Do 5dπ and 5gπ cross in AlHe¹⁴⁺?

An electron in ℝ³ has H = −½Δ − 13/r_A − 2/r_B in atomic units, with A and B fixed R apart. In ξ = (r_A+r_B)/R and η = (r_B−r_A)/R, the level 5dπ has axial angular momentum m = 1, 2 nodes in ξ and one node in η, and 5gπ has m = 1, no node in ξ and 3 nodes in η (the names are those of the united atom). Are their energies E(R) ever equal?

Bounds are rounded outwards (lower ones down, upper ones up). The column "apart by at least" and the percentage come from the printed bounds.

5dπ starts from charge 15's 5d as −9/2 − (78/175)R². 4pπ and 5dπ never cross, so at large R they end at −169/32 (n = 4 on A) and −169/50 (n = 5 on A), 5dπ with parabolic numbers n₁ = 2, n₂ = 1. There it is about −169/50 − 2/R + 15/(13R²).
5gπ starts from charge 15's 5g as −9/2 − 0.1148R². 2pπ, 3dπ, 4fπ and 5gπ never cross, so at large R they end at −169/8 (n = 2 on A), −169/18 (n = 3 on A), −169/32 (n = 4 on A) and −169/50 (n = 5 on A), 5gπ with parabolic numbers n₁ = 0, n₂ = 3. There it is about −169/50 − 2/R − 45/(13R²).
These series put 5dπ lower at small R and 5gπ lower at large R.

With E = −2p²/R², 2r_Ar_B(H−E) is the sum of X = −∂(ξ²−1)∂ + 1/(ξ²−1) + p²(ξ²−1) − 15Rξ on ξ > 1 and Y = −∂(1−η²)∂ + 1/(1−η²) + p²(1−η²) − 11Rη on |η| < 1. 5dπ pairs X's third eigenvalue α with Y's second β, and 5gπ the lowest with the fourth. As α + β grows with p and vanishes at the level, a level is above a trial energy exactly when its α + β > 0 there. On Laguerre and Legendre series, X and Y are diagonal plus a sum of squares. Dropping the squares beyond a cut gives exact floors under α and β, and zeroing the coefficients beyond it gives ceilings.
At R = 0.3 and p = 0.4507, 5dπ has α ≤ −6.228 and β ≤ 6.222, so α + β ≤ −0.006; 5gπ has α ≥ −20.15 and β ≥ 20.16, so α + β ≥ 0.01. So 5dπ < −2(0.4507/0.3)² < 5gπ.
At R = 0.4 and p = 0.601, 5dπ has α ≥ −6.352 and β ≥ 6.366, so α + β ≥ 0.014; 5gπ has α ≤ −20.31 and β ≤ 20.30, so α + β ≤ −0.01. So 5gπ < −2(0.601/0.4)² < 5dπ.
Hence they cross between 0.3 and 0.4. At 0.4, cuts at N Laguerre and L Legendre terms give:
N | L | 5gπ | 5dπ | apart by at least | time
4 | 5 | [−4.58, −4.51] | [−6.10, −4.46] | overlap | 6 ms
5 | 5 | [−4.58, −4.51] | [−5.47, −4.50] | overlap | 6 ms
6 | 5 | [−4.58, −4.51] | [−4.99, −4.50] | overlap | 6 ms
7 | 5 | [−4.578, −4.515] | [−4.597, −4.509] | overlap | 7 ms
8 | 7 | [−4.51856, −4.51853] | [−4.50984, −4.50983] | 0.00869 | 7 ms

Bisecting [0.3, 0.4], with cuts that enclose each level to 1/30 of their difference before rounding:
R | 5dπ | 5gπ | lower | N, L (each the larger of the two levels')
0.35 | [−4.51468, −4.51467] | [−4.51418, −4.51416] | 5dπ | 9, 7
0.38 | [−4.5122, −4.5121] | [−4.5168, −4.5167] | 5gπ | 8, 7
0.36 | [−4.5140, −4.5139] | [−4.5151, −4.5149] | 5gπ | 8, 7
0.355 | [−4.51434, −4.51433] | [−4.51458, −4.51457] | 5gπ | 9, 8
0.352 | [−4.51455, −4.51454] | [−4.51433, −4.51432] | 5dπ | 9, 8
0.354 | [−4.514405, −4.514402] | [−4.514490, −4.514489] | 5gπ | 9, 8
0.353 | [−4.514475, −4.514472] | [−4.514408, −4.514406] | 5dπ | 9, 8
A crossing lies in [0.353, 0.354], a range of 0.28%. The product RE falls as R grows, by the virial theorem, so the energy there is between 0.354×(−4.5145)/0.353 ≥ −4.528 and 0.353×(−4.5144)/0.354 ≤ −4.501, using long cuts for 5dπ's floor at 0.354 and its ceiling at 0.353.

There, uncertified, 5dπ has kinetic energy 4.490, ⟨ξ⟩ = 5.06 and ⟨η⟩ = −0.04 in its eigenfunctions of X and Y, and 5gπ has 4.544, 8.46 and −0.04, so the slopes differ by 0.054/0.353 ≈ 0.15. Both have m = 1, yet the non-crossing rule fails, because α is a further conserved quantity: about −6.30 for 5dπ and −20.2 for 5gπ.

Since RE falls, on a stretch [x, y] the difference 5dπ − 5gπ is at least (y × 5dπ's floor at y − x × 5gπ's ceiling at x)/y:
on [0.776, 0.8], (0.776×4.57 − 0.8×4.4)/0.8 ≥ 0.0329;
on [0.754, 0.776], (0.754×4.56 − 0.776×4.41)/0.776 ≥ 0.0207;
on [0.735, 0.754], (0.735×4.56 − 0.754×4.42)/0.754 ≥ 0.0250;
on [0.717, 0.735], (0.717×4.56 − 0.735×4.42)/0.735 ≥ 0.0283;
on [0.701, 0.717], (0.701×4.55 − 0.717×4.43)/0.717 ≥ 0.0184;
on [0.686, 0.701], (0.686×4.55 − 0.701×4.44)/0.701 ≥ 0.0126;
on [0.672, 0.686], (0.672×4.55 − 0.686×4.44)/0.686 ≥ 0.0171;
on [0.4, 0.40045], (0.4×4.5185 − 0.40045×4.5098)/0.40045 ≥ 0.00362.
With 96 more such stretches, not shown, that excludes a crossing from 0.4 to 0.8.